Band bottom of a tetragonal array of quantum dots with space group P4/mmm

A particle in the infinite continuum has H = −∇²/(4π²) + V. The cell is spanned by perpendicular vectors of lengths 1, 1 and 1.25. With centres in fractional coordinates, V = −0.3 in a ball of radius 0.37 centred at (0, 0, 1/2); and V = 0 elsewhere. Bound its least energy E₀.

Bounds are rounded outwards (lower ones down, upper ones up), and each term in a sum's upper bound is rounded up. Percentage widths come from the printed numbers.

The balls fill f = (4π/3)×0.37³/1.25 ≈ 0.16974 of the cell. So ⟨V⟩ ≈ −0.050922, its variance is σ² ≈ 0.01268, and −0.3 ≤ E₀ ≤ −0.0509. Wave vectors are listed in the reciprocal basis, so exp(2πi G·r) is periodic for integers G = (h, j, l), and |G|² = h² + j² + 0.64l². The ground state is periodic, and every wave but the constant has kinetic energy t = |G|² ≥ 0.64. Temple's bound is ⟨V⟩ − σ²/(0.64 − 0.3 − ⟨V⟩) ≥ −0.0834. Capping all those t at 0.64 lowers H to 0.64 + V minus 0.64 times the projector on the constant. So E is a lower bound if 0.64 + V − E is positive, with harmonic mean at least 0.64. At E = −0.078 that mean is 1/(0.16974/0.418 + 0.83026/0.718) ≈ 0.64003.

The Fourier coefficients are V(G) = V f F S, where F = 3(sin x − x cos x)/x³ at x = 2π|G| × radius, and S is the mean of exp(−2πi G·r) over the centres. Let w sum |V(G)|² over a set of equivalent G, so that by Parseval the w total σ². Off the constant, H ≥ t − 0.3, so by the Schur complement any E below 0.34 with Σ w/(t − 0.3 − E) ≤ ⟨V⟩ − E is a lower bound. Try E = −0.0646, with F and w calculated from unrounded values:

G | count | t | x | F | S | w | w/(t − 0.2354) ≤
(0, 0, 1) | 2 | 0.64 | 1.86 | 0.694 | −1 | 0.002499 | 0.00618
(1, 0, 0) | 4 | 1 | 2.32 | 0.554 | 1 | 0.003184 | 0.00417
(1, 0, 1) | 8 | 1.64 | 2.98 | 0.353 | −1 | 0.002578 | 0.00184
(1, 1, 0) | 4 | 2 | 3.29 | 0.262 | 1 | 0.0007136 | 0.00041
(0, 0, 2) | 2 | 2.56 | 3.72 | 0.150 | 1 | 0.0001163 | 0.00006
(1, 1, 1) | 8 | 2.64 | 3.78 | 0.136 | −1 | 0.000384 | 0.00016
(1, 0, 2) | 8 | 3.56 | 4.39 | 0.016 | 1 | 5.49×10⁻⁶ | 0.00001
(2, 0, 0) | 4 | 4 | 4.65 | −0.021 | 1 | 4.61×10⁻⁶ | 0.00001

The remaining 0.00320, or 25% of σ², has t ≥ 4.56 and adds at most 0.00074. The total, 0.01358, is under ⟨V⟩ − E ≥ 0.01367, so E₀ ≥ −0.0646, which beats −0.078.

In real space, cut out a ball of radius 0.5 around each dot, with a free (Neumann) wall, which can only lower the energy. These don't overlap, and H ≥ 0 between them. At E = −0.1292 the radial solution sin(qr)/r has q ≈ 2.597, no node, and u′/u ≈ −0.888 at r = 0.37. The outer solution, with decay rate 2.258 and no slope at the wall, has the lower value −0.889 there. Joined, they make a positive u with Hu ≥ Eu, so E₀ ≥ −0.1292, which is no better than −0.0646.

Now keep all waves below t = Λ, and write [g] for a function's matrix in them. Schur's bound subtracts ([V²] − [V]²)/(Λ − 0.3 − E) from [V]. Capping the kinetic energy at Λ replaces [V] by [1/(Λ + V − E)]⁻¹ − Λ + E, since a positive g is at least [1/g]⁻¹. Either way, E is a lower bound if t plus that matrix has no eigenvalue below E.

waves | Λ | Ritz (upper) | Schur | capped | width/(⟨V⟩ − E₀) | time
1 | 0.640 | −0.050 | −0.082 | −0.078 | 255% | 3 ms
19 | 2.56 | −0.0612 | −0.0634 | −0.0632 | 18% | 4 ms
41 | 4.56 | −0.06161 | −0.06248 | −0.06246 | 7.7% | 7 ms
139 | 9.64 | −0.06184 | −0.06210 | −0.06209 | 2.3% | 27 ms
399 | 18.2 | −0.061883 | −0.061981 | −0.061980 | 0.88% | 0.2 s
1011 | 33.4 | −0.061902 | −0.061942 | −0.061941 | 0.36% | 2.6 s

So −0.061941 ≤ E₀ ≤ −0.061902. The table's percentages take ⟨V⟩ − E₀ as 0.01098. From 139 waves on, the width falls about as Λ^−1.5. The Ritz state has kinetic energy 0.013, and 25% of its weight in the balls, which fill 17%.

Second-order perturbation theory has Σw/t ≈ 0.00390 + 0.00318 + 0.00157 + 0.00036 + 0.00005 + 0.00015 + 2×10⁻⁶ + 1×10⁻⁶, plus at most 0.00071. Its energy, in [−0.0609, −0.0601], is provably too high.

At other strengths:

V scaled by | ⟨V⟩ | capped, one wave | E₀ from 399 waves
−1 | 0.0509 | 0.0360 | [0.04268, 0.04275]
0.25 | −0.0127 | −0.0141 | [−0.01335, −0.01334]
1 | −0.0509 | −0.0780 | [−0.061980, −0.061883]
4 | −0.2037 | −0.7370 | [−0.4467, −0.4444]